Pair binding on a seven-site cluster with 13 bonds in the repulsive Hubbard model, over a range of U

The seven sites have one orbital each, and the 13 bonds are 1–2–3–4–5, 6–7, 1–3, 1–4, 1–5, 2–4, 2–5, 2–6, 2–7 and 3–5. The Hamiltonian is H = −t Σ hᵢⱼ + U Σ nᵢ↑nᵢ↓, where hᵢⱼ = Σσ (c†ᵢσ cⱼσ + h.c.) hops along a bond. Here t = 1, so energies are in units of t.

E(N) is the lowest energy of this finite model with N electrons, and Δ = E(6) + E(4) − 2E(5) is negative when a pair binds. What is its sign throughout 6 ≤ U ≤ 16?

Lower bounds are rounded down, and intervals where Δ's sign is proved are rounded inwards. Percentages come from the printed intervals.

The one-electron levels are −4.141, −1.485, 1 (four times) and 1.626, so five free electrons leave an open shell, with one in the four orbitals at 1. Values on a grid prove nothing in between, but each E is a minimum of functions linear in U, and so is concave. It therefore lies above the chord through any two lower bounds, between their points, and below the straight line ⟨H(U)⟩ of any one trial state, whose slope is that state's number of doubly occupied sites. The lower bounds below come from verified Cholesky factorizations (the numbers of multiplets are 441 for N = 4, 735 for N = 5 and 1225 for N = 6; 1.6 s in all), and the lines from the lowest state at each point, rounded upwards.

U | E(4) ≥ | line above E(4) | E(5) ≥ | line above E(5) | E(6) ≥ | line above E(6)
6 | −9.0383 | −10.2616 + 0.204U | −7.3122 | −8.8698 + 0.2597U | −5.6879 | −7.5496 + 0.3103U
8 | −8.6887 | −9.8851 + 0.1496U | −6.8727 | −8.3564 + 0.1855U | −5.1634 | −6.9303 + 0.2209U
10 | −8.4279 | −9.5632 + 0.1136U | −6.5531 | −7.928 + 0.1376U | −4.7836 | −6.4124 + 0.1629U
12 | −8.2271 | −9.2921 + 0.0888U | −6.3123 | −7.5761 + 0.1054U | −4.4992 | −5.9873 + 0.1241U
16 | −7.9395 | −8.8702 + 0.0582U | −5.9763 | −7.0457 + 0.0669U | −4.1058 | −5.3502 + 0.0778U

The lines above the mean of E(4) and E(6) from U = 12 and 16 meet at U ≈ 13.771, at a height of −6.1738. The rival chord, under E(5), is at −6.1635 there and clears both ends too, so Δ < 0 on that whole interval. Between U = 8 and 6, the chord under E(5) minus the line −8.4077 + 0.18525U above the mean of E(4) and E(6) goes from 0.0530 to −0.0160, which gives Δ < 0 from 8 down to 6.464. The points were chosen one at a time, each near the middle of a long stretch that was still open. Using every interval's chords and the lines from its two ends, they decide this much:

point added | proved | share of the range left open
6 and 16 | Δ < 0 on (6, 6.4) and (15.31, 16) | 89%
12 | Δ < 0 on (6, 6.55) and (11.17, 16) | 46%
8 | Δ < 0 on (6, 9.17) and (10.52, 16) | 14%
10 | Δ < 0 on (6, 16) | 0%

Repulsion alone thus binds a pair here: at U = 8, two copies of the cluster gain at least 0.1060 (in units of t) by holding 4 and 6 electrons instead of 5 each.